Six pairs in 10 random-matrix levels, with a separable coupling

A grain has 10 twofold levels at ε₁, …, ε₁₀ = 0, 1.1, 2.1, 3, 3.2, 4.8, 5.6, 6.9, 7.6, 9. With b_i† creating a pair in level i and n_i = b_i†b_i = 0 or 1, H = Σ 2ε_i n_i − Σ G_ij b_i†b_j, where G_ij = 0.8·ij/100. Bound the lowest energy E of 12 electrons that are all paired (210 states).

Bounds are rounded outwards (lower ones down, upper ones up). Gaps come from the printed numbers.

The best single filling of six levels gives E ≤ 28.4 − 0.728 = 27.672. Second-order perturbation theory lowers that by 0.336²/1.496 + 0.384²/3.976 + 0.432²/5.24 + 0.48²/7.888 + … (24 terms) ≈ 0.301, to 27.371, which the bounds below show to be over E. ⟨H⟩ is linear in the positive matrix P_ij = ⟨b_i†b_j⟩ of trace 6, and a single pair's energies are ≥ −0.02, 2.15, 4.07, 5.70, 6.23, …, so E ≥ 6·(−0.02) = −0.12. Yang's cap of 6·5/10 = 3 on P's eigenvalues gives E ≥ 3·(−0.02) + 3·2.15 ≥ 6.39.

Projected BCS gives E ≤ 27.2009 and diagonalization gives E ≤ 27.1875, a gain of 0.4845 on the single filling, and gaps are shares of that. Minimizing ⟨H⟩ under more and more conditions that every state obeys (⪰ 0 marks a Gram matrix) gives lower bounds:
(1) P ⪰ 0, ⟨n_i⟩ ≤ 1 and Σ⟨n_i⟩ = 6 (55 moments, 30 ms): E ≥ 22.8175, gap 902%. This optimum has |P(1,2)| = 1.00, above √((1 − ⟨n₁⟩)(1 − ⟨n₂⟩)) = √((1 − 1.00)(1 − 1.00)), which (2) forbids.
(2) Holes, ⟨b_i b_j†⟩ ⪰ 0 (55 moments, 30 ms): E ≥ 27.1609, gap 5.5%.
(3) Positive density matrices for all 45 sets of two levels (100 moments, 0.1 s): E ≥ 27.1609, no gain to these digits.
(4) ⟨n_i n_j⟩ ⪰ 0 and Σ_j ⟨n_i n_j⟩ = 6⟨n_i⟩ (100 moments, 0.1 s): E ≥ 27.1749, gap 2.6%.
(5) The 20 matrices ⟨m b_i†b_j + (1 − m) b_j b_i†⟩ ⪰ 0, with m = n_k or 1 − n_k and i, j ≠ k (100 moments, 0.1 s): E ≥ 27.1749, no gain to these digits.
(6) Both halves of (5) separately, with Σ_(k≠i,j) ⟨n_k b_i†b_j⟩ = 5 P_ij for i ≠ j (460 moments, 0.3 s): E ≥ 27.1793, gap 1.7%.
At (5), dropping (2) gives 27.1723, (3) gives 27.1609 and (4) gives 27.1689.

Some of the moments at some of these optima (uncertified), beside the trial states':
optimum | (1) | (2) | (4) | (6) | projected BCS | diagonalization
⟨n₁⟩ | 1.00 | 1.00 | 1.00 | 1.00 | 1.00 | 1.00
⟨n₃⟩ | 1.00 | 0.99 | 1.00 | 1.00 | 1.00 | 1.00
⟨n₄⟩ | 1.00 | 0.98 | 0.99 | 0.99 | 0.99 | 0.99
⟨n₅⟩ | 1.00 | 0.97 | 0.98 | 0.98 | 0.98 | 0.98
⟨n₆⟩ | 0.54 | 0.84 | 0.85 | 0.85 | 0.86 | 0.85
⟨n₇⟩ | 0.22 | 0.13 | 0.11 | 0.11 | 0.10 | 0.11
⟨n₈⟩ | 0.10 | 0.04 | 0.03 | 0.03 | 0.03 | 0.03
⟨n₉⟩ | 0.08 | 0.03 | 0.03 | 0.03 | 0.03 | 0.03
⟨n₁₀⟩ | 0.05 | 0.02 | 0.02 | 0.02 | 0.02 | 0.02
P(6,1) | 0.74 | 0.01 | 0.005 | 0.01 | 0.005 | 0.005
P(6,5) | 0.74 | 0.06 | 0.05 | 0.05 | 0.05 | 0.05
P(6,7) | 0.35 | 0.30 | 0.29 | 0.28 | 0.26 | 0.28
P(6,8) | 0.23 | 0.16 | 0.15 | 0.15 | 0.15 | 0.15
P(6,10) | 0.17 | 0.10 | 0.10 | 0.10 | 0.10 | 0.10
P's top eigenvalue | 6.00 | 1.21 | 1.17 | 1.17 | 1.16 | 1.16

In all, E is 27.1793 to 27.1875, with the lower bound from step (6), whose own certificate isn't printed. Other sectors are bounded by separate runs of step (6) and of the trial states. A single electron added to level 7 blocks it and brings ε = 5.6, for an energy of 33.0156 to 33.0176, while 6 pairs have 27.1793 to 27.1875 and 7 have 37.8691 to 37.8814. The first minus the mean of the other two, an odd–even difference, is 0.4811 to 0.4934, so an unpaired electron in this level costs energy.